Is there a gap in a qubit chain with the move 001 ↔ 101?

Each site of an infinite chain has the states |0⟩, |1⟩, and H = Σhᵢ, where hᵢ acts on 3 consecutive sites as P₁, the projector on
P₁: 2|001⟩ − |101⟩
Bound Δ, the infimum of the positive spectrum over all finite defects and domain walls between zero-energy states.

All bounds are rounded outwards (lower ones down, upper ones up). The percentage width comes from the printed bounds, as does the percentage after “at least”, which is rounded down.

Up to period 3, the repeating patterns on which no term acts are 0 and 1.

Upper bounds. H maps a finite defect in such patterns only to other shapes and positions of it, and any positive level among these is at least Δ. A search of hundreds of defects for low levels gave these examples:
- …111 0 111… and …111 00 111… form a closed class, which stays in place. On it 5H = [[1,−2], [−2,4]]. Here there is 1 zero mode, and the next level is 1.
- …111 000 111…, …111 010 111…, …111 0010 111… and …111 0000 111… form a closed class, which stays in place. On it 5H = [[4,−2,0,0], [−2,2,−2,0], [0,−2,5,−2], [0,0,−2,4]]. Here there is 1 zero mode, and the next level is (5 − √5)/5 ≤ 0.5528.
- …111 000000000 111… belongs to a closed class of 32 shapes, which stays in place. Here there is 1 zero mode, and the next level is at most 0.3145.
- …000 111… reaches more than 1000 shapes. Keeping 3, 10, 40, 200, 1000 of them, always adding the narrowest neighbour (widths up to 4, 8, 12, 16, 20), and minimizing ⟨H²⟩/⟨H⟩, which ignores zero modes, gives Δ ≤ 0.467, 0.344, 0.295, 0.271, 0.260.

On 4 sites, h₁+h₂ splits the strings on which it acts into connected classes:
0001 0101 (and 3 more with this spectrum): [[4,−2], [−2,1]]/5, eigenvalues 0, 1

On 5 sites, h₁+h₂+h₃ has these classes:
00001 00101 10001 10101: [[4,−2,0,0], [−2,5,0,−2], [0,0,4,−2], [0,−2,−2,2]]/5, characteristic polynomial x(x − 1)(5x² − 10x + 4), eigenvalues 0, (5 − √5)/5, 1, (5 + √5)/5
00010 01010 (and 8 more with this spectrum): [[4,−2], [−2,1]]/5, eigenvalues 0, 1

A short certificate, checked exactly, is M = 0.5{h₁,h₂} + 0.5{h₂,h₃} + {h₁,h₃} + 0.45h₁ + 0.01h₂ + 0.45h₃ ≥ 0, with h² = h. The anticommutators have total weight 1 at each distance up to 2, as in H², and farther terms commute and have products ≥ 0. So the translates of M add up to at most H² − 0.09H, and Δ ≥ 0.09. On each class of connected states on which a term acts, M is
00001 00101 10001 10101: [[36,−50,0,16], [−50,77,16,−34], [0,16,36,−26], [16,−34,−26,26]]/100, characteristic polynomial x(20x − 9)(500x² − 650x + 1), eigenvalues 0, (65 − 29√5)/100, 9/20, (65 + 29√5)/100
00010 01010 (and 3 more with this spectrum): [[4,−2], [−2,1]]/500, eigenvalues 0, 1/100
00100 10100 (and 4 more with this spectrum): [[36,−18], [−18,9]]/100, eigenvalues 0, 9/20

Lower bounds. Let εₘ be the least nonzero level of m consecutive terms with open ends. Terms more than 2 apart commute, so their products are ≥ 0, and ‖h‖ ≤ 1. Squaring the block and adding its translates, as Knabe did, then gives Δ ≥ (mεₘ − 2²)/(m − 2), which no length below makes positive. More flexibly, a semidefinite program makes Σᵢⱼhᵢhⱼ/(m − |i − j|) − γΣhᵢ/m + Y⊗1 − 1⊗Y ≥ 0 on the block, where Y acts on the excited states of m − 1 terms, within each class of strings that they connect. Over all translates Y cancels and only distant products are missing, so H² ≥ γH and Δ ≥ γ.
m | largest matrix | εₘ ≥ | in the class of | unknowns in Y | γ | seconds
3 | 4 | 0.5527 | 00001 | 4 | 0.105 | 0.05
4 | 4 | 0.5527 | 000001 | 15 | 0.105 | 0.07
5 | 8 | 0.4086 | 0000001 | 46 | 0.221 | 0.1
6 | 8 | 0.4086 | 00000001 | 137 | 0.221 | 0.4
7 | 16 | 0.3472 | 000000001 | 384 | 0.232 | 1
8 | 16 | 0.3472 | 0000000001 | 1059 | 0.232 | 2
9 | 32 | 0.3144 | 00000000001 | 2850 | 0.235 | 10

What mattered at m = 8. Each version of that inequality is limited by a worst block state (uncertified), whose products at distance 0, 1, … add up to about the best γ, in units of its energy. With Y = 0 it has 7, 7, 18, 18, 18, 18, 7, 7% of its energy on successive terms (averaged over degenerate states), whereas Y forces equal shares.
version | products by distance | γ
Y = 0 | 1.000, ≈0, −0.884, ≈0, 0.024, ≈0, 0.001, ≈0 | 0.141
no products beyond distance 2 | 1.000, ≈0, −0.840 | 0.160
full | 1.000, ≈0, −0.796, ≈0, 0.027, ≈0, 0.002, ≈0 | 0.232

So 0.235 ≤ Δ ≤ 0.260, a width of 9.6% of the upper bound. The level ε₉ exceeds Δ by at least 20%.